Weighted cluster bounds for the t–J model on a two-dimensional net with four-rings and two sites per cell at n = 3/4

Spin-½ electrons move on an infinite two-dimensional lattice with sites A and B in each cell, and the operators c are projected so that no site is doubly occupied. Each cell's bonds, with the far end's cell offset in brackets, are of two types:
  α: A–B, A–B(0,1)
  β: B–B(1,0), B–B(1,1)
Coordination numbers are 2 for A, and 6 for B.

  H = Σ_bonds [−t T_ij + J(S_i·S_j − (1/4) n_i n_j)],

with T_ij = Σ_σ (c†_iσ c_jσ + h.c.), n_i = n_i↑ + n_i↓ and S_i the spin at i. Here t = 1 and J = 1.5. There are n = 3/4 electrons per site, or 3/2 per cell, and e is the ground-state energy per site. How well do clusters of 2 to 10 sites bound e from below?

Bounds are rounded outwards (lower ones down, upper ones up), and levels are rounded down unless marked “about”; a tiny safety margin can shift even round values. Unless stated otherwise, gaps and percentages come from the printed numbers.

Single bonds. Sharing each site's terms equally among its bonds writes H − μ Σ n_i, with μ = −1.4, as a sum of two-site operators h.
  α, 2 per cell (1 = A, 2 = B): h = −T_12 + 1.5 S_1·S_2 − 0.375 n_1 n_2 + 0.7 n_1 + (7/30) n_2. With N = 0 to 2 electrons the lowest levels are 0, 7/15 − (1/30)√949 ≥ −0.5602 and −17/30.
  β, 2 per cell (1 = B, 2 = B): h = −T_12 + 1.5 S_1·S_2 − 0.375 n_1 n_2 + (7/30)(n_1 + n_2). The levels are 0, −23/30 and −31/30.
A cell has ⟨Σ n_i⟩ = 1.5, so e ≥ [2 × (−0.5667) + 2 × (−1.0334) − 1.4 × 1.5]/2 = −2.6501.

Upper bounds come from trial states. Uncorrelated sites, filled at random, have energy −27/64. A Fermi sea with one fixed spin direction on each site in a doubled cell (a net spin of 0.12 per site, densities that differ by up to 0.88 on equivalent sites) gives e ≤ −1.2578. Separate strips holding 7/8 of the bonds, in matrix-product states of bond dimension 120, give e ≤ −1.3615. A gap is the distance from a lower bound to −1.3615, relative to the energy −27/64 + 1.3615 ≈ 0.9396 gained over the uncorrelated sites.

Anderson's clusters. Averaging a ground state over the lattice's symmetries keeps its energy and gives equivalent terms equal means. So if a cluster operator h has the same total coefficient, for each type of term, as one cell of H − μ Σ n_i, then 2e − 1.5μ = ⟨h⟩, which is at least the lowest level λ of h over all sectors of particle number and Sᶻ. Each bound has its own best μ, and a cluster's means refer to a mixture of the lowest states of h with the right density. The table gives the lower bound on e when each total is shared equally, and when the shares are optimized. Sites are named by position, so B10 is site B of cell (1,0).
row | sites | shape | bonds | largest sector | equal weights | optimized | gap | seconds
(a) | A00 B00 B11 | path | 1α 1β | 6 | −2.3247 | −2.3164 | 102% | <0.1
(b) | A00 B00 B01 B11 | 4-ring | 2α 2β | 12 | −2.0509 | −2.0507 | 73% | <0.1
(c) | B00 A10 B10 B11 B21 | three 4-rings | 2α 4β | 30 | −1.8307 | −1.8137 | 48% | <0.1
(d) | A00 B00 B01 A10 B10 B11 | two 4-rings | 4α 3β | 90 | −1.8568 | −1.8105 | 48% | 0.1
(e) | A00 B00 B01 A10 B10 B11 B21 | four 4-rings | 4α 5β | 210 | −1.7727 | −1.7125 | 37% | 0.7
(f) | B00 A10 B10 B11 A20 B20 B21 B31 | six 4-rings | 4α 7β | 560 | −1.7807 | −1.7028 | 36% | 0.7
(g) | B00 B01 A10 B10 A11 B11 B21 B22 | three 4-rings, three dangling sites | 3α 6β | 560 | −1.7124 | −1.6030 | 26% | 0.9
(h) | A00 B00 B01 A10 B10 B11 A21 B21 B22 | five 4-rings | 6α 6β | 1680 | −1.7236 | −1.6645 | 32% | 2
(i) | A00 B00 B01 A10 B10 A11 B11 B21 B22 | four 4-rings, two dangling sites | 5α 6β | 1680 | −1.7263 | −1.5877 | 24% | 4
(j) | A00 B00 B01 A10 B10 A11 B11 B12 B21 B22 | seven 4-rings | 6α 8β | 4200 | −1.6962 | −1.5788 | 23% | 7
With equal weights (d), (f), (h) and (i) each lose to some smaller cluster. Optimized, (g) with 8 sites beats every equal-weight row. At equal size, optimized (g) beats (f) and (i) beats (h) despite having fewer bonds.

Number the sites as listed, from 1. Row (a) has bonds α 12, β 23. Its optimized weights, at μ = 0.266, round to
  h = −2 T_12 − 2 T_23 + 3 S_1·S_2 + 3 S_2·S_3 − 0.75 n_1 n_2 − 0.75 n_2 n_3 − 0.266 n_1 + 0.234 n_2 − 0.5 n_3.
With 0, 1, 2, … electrons the lowest levels are about 0.00, −2.92, −5.032, −5.032. The proved minimum gives e ≥ [−5.0321 + 0.266 × 1.5]/2 ≥ −2.3166. A separate certificate, not shown, has less rounded coefficients, and its own minimum over all particle numbers gives −2.3164.

Row (c) has bonds α 23 24, β 13 14 35 45. Its optimized weights, at μ = −0.87, round to
  h = −2(T_23 + T_24)/2 − 2(T_13 + T_14 + T_35 + T_45)/4 + 3(S_2·S_3 + S_2·S_4)/2 + 3(S_1·S_3 + S_1·S_4 + S_3·S_5 + S_4·S_5)/4 − 0.75(n_2 n_3 + n_2 n_4)/2 − 0.75(n_1 n_3 + n_1 n_4 + n_3 n_5 + n_4 n_5)/4 + 0.87 n_2 − 0.07(n_1 + n_5)/2 + 0.94(n_3 + n_4)/2.
The levels are about 0.00, −1.27, −2.325, −2.316, −2.323, −2.321. The proved minimum gives e ≥ [−2.3251 − 0.87 × 1.5]/2 ≥ −1.8151. A separate certificate with less rounded coefficients gives −1.8137.

Row (d) has bonds α 12 13 45 46, β 25 26 36. Its optimized weights, at μ = −0.88, round to
  h = −1.22(T_12 + T_46)/2 − 0.78(T_13 + T_45)/2 − 1.24(T_25 + T_36)/2 − 0.76 T_26 + 2.27(S_1·S_2 + S_4·S_6)/2 + 0.73(S_1·S_3 + S_4·S_5)/2 + 1.56(S_2·S_5 + S_3·S_6)/2 + 1.44 S_2·S_6 − 0.62(n_1 n_2 + n_4 n_6)/2 − 0.13(n_1 n_3 + n_4 n_5)/2 − 0.69(n_2 n_5 + n_3 n_6)/2 − 0.06 n_2 n_6 + 0.88(n_1 + n_4)/2 + 0.73(n_2 + n_6)/2 + 0.15(n_3 + n_5)/2.
The levels are about 0.00, −1.15, −2.10, −2.299, −2.300, −2.302, −2.303. The proved minimum gives e ≥ [−2.3028 − 0.88 × 1.5]/2 = −1.8114. A separate certificate with less rounded coefficients gives −1.8105.

Row (g) has bonds α 34 36 56, β 14 16 26 47 67 68. In its certificate, at μ = −0.77, h is the sum over rows of the coefficient times the average of the operators.
operators | equal share | mean at equal shares (uncertified) | optimized coefficient, rounded
T_ij on α bonds, total −2:
  T_34 | 1/3 | 0.06 | −0.48
  T_36 | 1/3 | 0.15 | −0.87
  T_56 | 1/3 | 0.60 | −0.65
T_ij on β bonds, total −2:
  T_14, T_47 | 1/3 | −0.0004 | −0.29
  T_16, T_67 | 1/3 | 0.05 | −0.97
  T_26, T_68 | 1/3 | 0.15 | −0.74
S_i·S_j on α bonds, total 3:
  S_3·S_4 | 1/3 | −0.47 | 0.5
  S_3·S_6 | 1/3 | −0.30 | 1.46
  S_5·S_6 | 1/3 | −0.09 | 1.04
n_i n_j on α bonds, total −0.75:
  n_3 n_4 | 1/3 | 0.92 | −0.49
  n_3 n_6 | 1/3 | 0.79 | −0.08
  n_5 n_6 | 1/3 | 0.14 | −0.18
S_i·S_j on β bonds, total 3:
  S_1·S_4, S_4·S_7 | 1/3 | −0.35 | 0.13
  S_1·S_6, S_6·S_7 | 1/3 | −0.25 | 1.45
  S_2·S_6, S_6·S_8 | 1/3 | −0.19 | 1.42
n_i n_j on β bonds, total −0.75:
  n_1 n_4, n_4 n_7 | 1/3 | 0.98 | −0.09
  n_1 n_6, n_6 n_7 | 1/3 | 0.85 | −0.41
  n_2 n_6, n_6 n_8 | 1/3 | 0.68 | −0.25
n_i on A, total 0.77:
  n_3 | 1/2 | 0.93 | 0.6
  n_5 | 1/2 | 0.27 | 0.17
n_i on B, total 0.77:
  n_1, n_7 | 1/3 | 0.99 | 0.21
  n_2, n_8 | 1/3 | 0.80 | 0.18
  n_4 | 1/6 | 0.99 | 0.16
  n_6 | 1/6 | 0.85 | 0.22
The levels are about 0.00, −1.19, −1.95, −2.054, −2.052, −2.052, −2.052, −2.055, −2.050. The proved minimum gives e ≥ [−2.0551 − 0.77 × 1.5]/2 ≥ −1.6051. A separate certificate with less rounded coefficients gives −1.6030. Equal weights let ⟨n_3 n_4⟩ exceed ⟨n_5 n_6⟩ by 0.78, and the optimum brings both to about 0.55.

Reweighting (g) gains 0.1094, or 31% of its gap at equal weights. By the unrounded bounds of separate runs, reweighting only S_i·S_j gives 65% of that gain, only T_ij gives 46%, only n_i n_j gives 35% and only n_i gives 34%. Reweighting all but S_i·S_j gives 53%, all but T_ij gives 90%, all but n_i n_j gives 99% and all but n_i gives 93%.

The gap 0.2415 of (g) splits among the terms of H by the difference of their uncertified means:
term | coefficient per site | mean in the bound | in the best trial state | part of the gap
T_ij on α bonds | −1 | 0.332 | 0.242 | 0.090
T_ij on β bonds | −1 | 0.132 | 0.046 | 0.086
S_i·S_j on α bonds | 1.5 | −0.231 | −0.190 | 0.062
n_i n_j on α bonds | −0.375 | 0.546 | 0.538 | 0.003
S_i·S_j on β bonds | 1.5 | −0.209 | −0.186 | 0.035
n_i n_j on β bonds | −0.375 | 0.733 | 0.823 | −0.034

Result: −1.5788 ≤ e ≤ −1.3615, a gap of 23%. The lower bound comes from row (j), by a separate certificate that is not shown. The best mean-field energy found, −1.2578, is too high by 0.1037 to 0.3210.